Closed-walk bounds for the Kitaev model on a modulated honeycomb lattice, K = (3, 1, 2, 1)

Spins 1/2, with their three Pauli matrices Γ, sit on an infinite honeycomb lattice with a periodic pattern of couplings. Its 2D cell has six sites (A1 to A4, B1, B2), and B2(−1,1) is B2 shifted by (−1,1) cells. Each cell's nine bonds form four symmetry classes:
class 1, K₁ = 3: A1–A2, A3–A4 (making dimers)
class 2, K₂ = 1: B1–B2(−1,1) (making dimers)
class 3, K₃ = 2: A1–B2, A2–B1, A3–B1, A4–B2 (making three-site paths)
class 4, K₄ = 1: A1–A3(1,0), A2–A4(0,1) (making dimers)
A site uses a different Γ for each of its bonds in H = Σ K ΓᵢΓⱼ. Bound the ground-state energy per site, e, without assuming a flux sector.

Bounds are rounded outwards (lower ones down, upper ones up), and any percentage after “over” down. Gaps come from the printed bounds.

Kitaev's mapping turns H into free Majorana fermions with conserved bond signs uᵢⱼ = −uⱼᵢ = ±1. For the best signs, e = −⟨|ε|⟩/2, averaged over the eigenvalues ε of Mᵢⱼ = iKuᵢⱼ. Row sums show |ε| ≤ 6. The moments μₙ = ⟨εⁿ⟩ count closed walks, and odd loops cancel against their reverses. Let w₁, w₂, w₃, w₄, w₅, w₆ be the mean product of iu around these loops, from −1 (π flux) to 1:
w₁: A1–A2–B1–A3–A4–B2, one hexagon a cell
w₂: A1–A2–A4(0,1)–B2(0,1)–B1(1,0)–A3(1,0), two hexagons a cell
w₃: A1–A2–B1–A3–A4–B2–B1(1,−1)–A2(1,−1)–A4(1,0)–A3(1,0), four decagons a cell
w₄: A1–B2–A4–A3–B1–A2–A4(0,1)–B2(0,1)–B1(1,0)–A3(1,0), two decagons a cell
w₅: A1–A2–A4(0,1)–B2(0,1)–B1(1,0)–A3(1,0)–A4(1,0)–A2(1,−1)–B1(1,−1)–B2, two decagons a cell
w₆: A1–A2–A4(0,1)–B2(0,1)–A1(0,1)–A3(1,1)–A4(1,1)–A2(1,0)–B1(1,0)–A3(1,0), one decagon a cell
With ΣK² = 14 at A1 and 9 at B1,
  μ₂ = 37/3
  μ₄ = 239
  μ₆ = 15673/3 + 288w₁ + 48w₂
  μ₈ = 121647 + 15360w₁ + 3456w₂
  μ₁₀ = 8848457/3 + 589440w₁ + 166640w₂ + 5760w₃ + 1280w₄ + 960w₅ + 480w₆

Cauchy–Schwarz gives e ≥ −√μ₂/2 ≥ −1.7560. An even polynomial that touches t = |ε| from above at 2 and 5 uses more:
  5900 + 2211t² − 68t⁴ + t⁶ − 6860t = (t − 2)²(t − 5)²(59 + 14t + t²) ≥ 0.
Averaging gives 6860⟨|ε|⟩ ≤ 66424/3 + 288w₁ + 48w₂, which is at most 67432/3, at w₁ = 1 and w₂ = 1. So e ≥ −8429/5145 > −1.6383.

For a trial sector, take u = 1 along each bond as listed, but −1 on A4–B2 and A1–A3(1,0), repeated in every cell. Then w₁ = 1, w₂ = 1, w₃ = 1, w₄ = 1, w₅ = 1 and w₆ = 1, and this sector has μ₄ = 239 and μ₆ = 16681/3. Hölder's inequality gives e ≤ −√(μ₂³/μ₄)/2 ≤ −1.4008, and polynomials under |ε| of degree 8, 12, 16 and 60 give −1.5531, −1.5903, −1.6041 and −1.6152. An uncertified band sum is −1.6152.

Any even polynomial above |ε| on [0, 6] bounds e from below once every loop is given its worst flux. A linear program picks one of each degree, and Sturm's theorem checks it. The last two columns describe the uncertified optimum, and like the gap they use the loop relations.
degree | loop types | e ≥ | with loop relations | relative gap to −1.6152 | touches at t | w₁, w₂, w₃, w₄
2 | 0 | −1.7560 | −1.7560 | 8.7% | 3.5 | –
4 | 0 | −1.6769 | −1.6769 | 3.8% | 2.9, 6.0 | –
6 | 2 | −1.6352 | −1.6352 | 1.2% | 2.3, 5.0 | 1, 1
8 | 2 | −1.6279 | −1.6279 | 0.79% | 2.1, 4.7, 6.0 | 1, 1
10 | 6 | −1.6217 | −1.6217 | 0.40% | 1.9, 3.9, 5.3 | 1, 1, 1, 1
12 | 8 | −1.6199 | −1.6196 | 0.27% | 1.8, 3.5, 5.1, 6.0 | 1, 1, 1, 1
14 | 26 | −1.6180 | −1.6175 | 0.14% | 1.6, 3.0, 4.7, 5.5 | 1, 1, 1, 1
16 | 44 | −1.6176 | −1.6170 | 0.11% | 1.5, 2.9, 4.5, 5.4, 6.0 | 1, 1, 1, 1
18 | 130 | −1.6173 | −1.6163 | 0.068% | 1.4, 2.6, 3.9, 4.9, 5.5 | 1, 1, 1, 1
Loops of types 1 and 2 merge into one of type 4, whose sign is their product. That relation requires w₁ + w₂ − w₄ ≤ 1. Without the relations, the optimum at degree 14 has w₁ = 1, w₂ = 1 and w₄ = −1, which makes the left side 3.

The best lower bound is the table's entry for degree 18 with loop relations, from a separate polynomial that isn't printed. So −1.6163 ≤ e ≤ −1.6152. At degree 18 with the loop relations, w₁ ≤ 0.97 would force e ≥ −1.6150, so over 98% of those hexagons have zero flux; and w₂ ≤ 0.63 would force e ≥ −1.6150, so over 81% of those hexagons have zero flux; and w₃ ≤ 0.63 would force e ≥ −1.6150, so over 81% of those decagons have zero flux. Only w₁, w₂ and w₃ were tested in this way.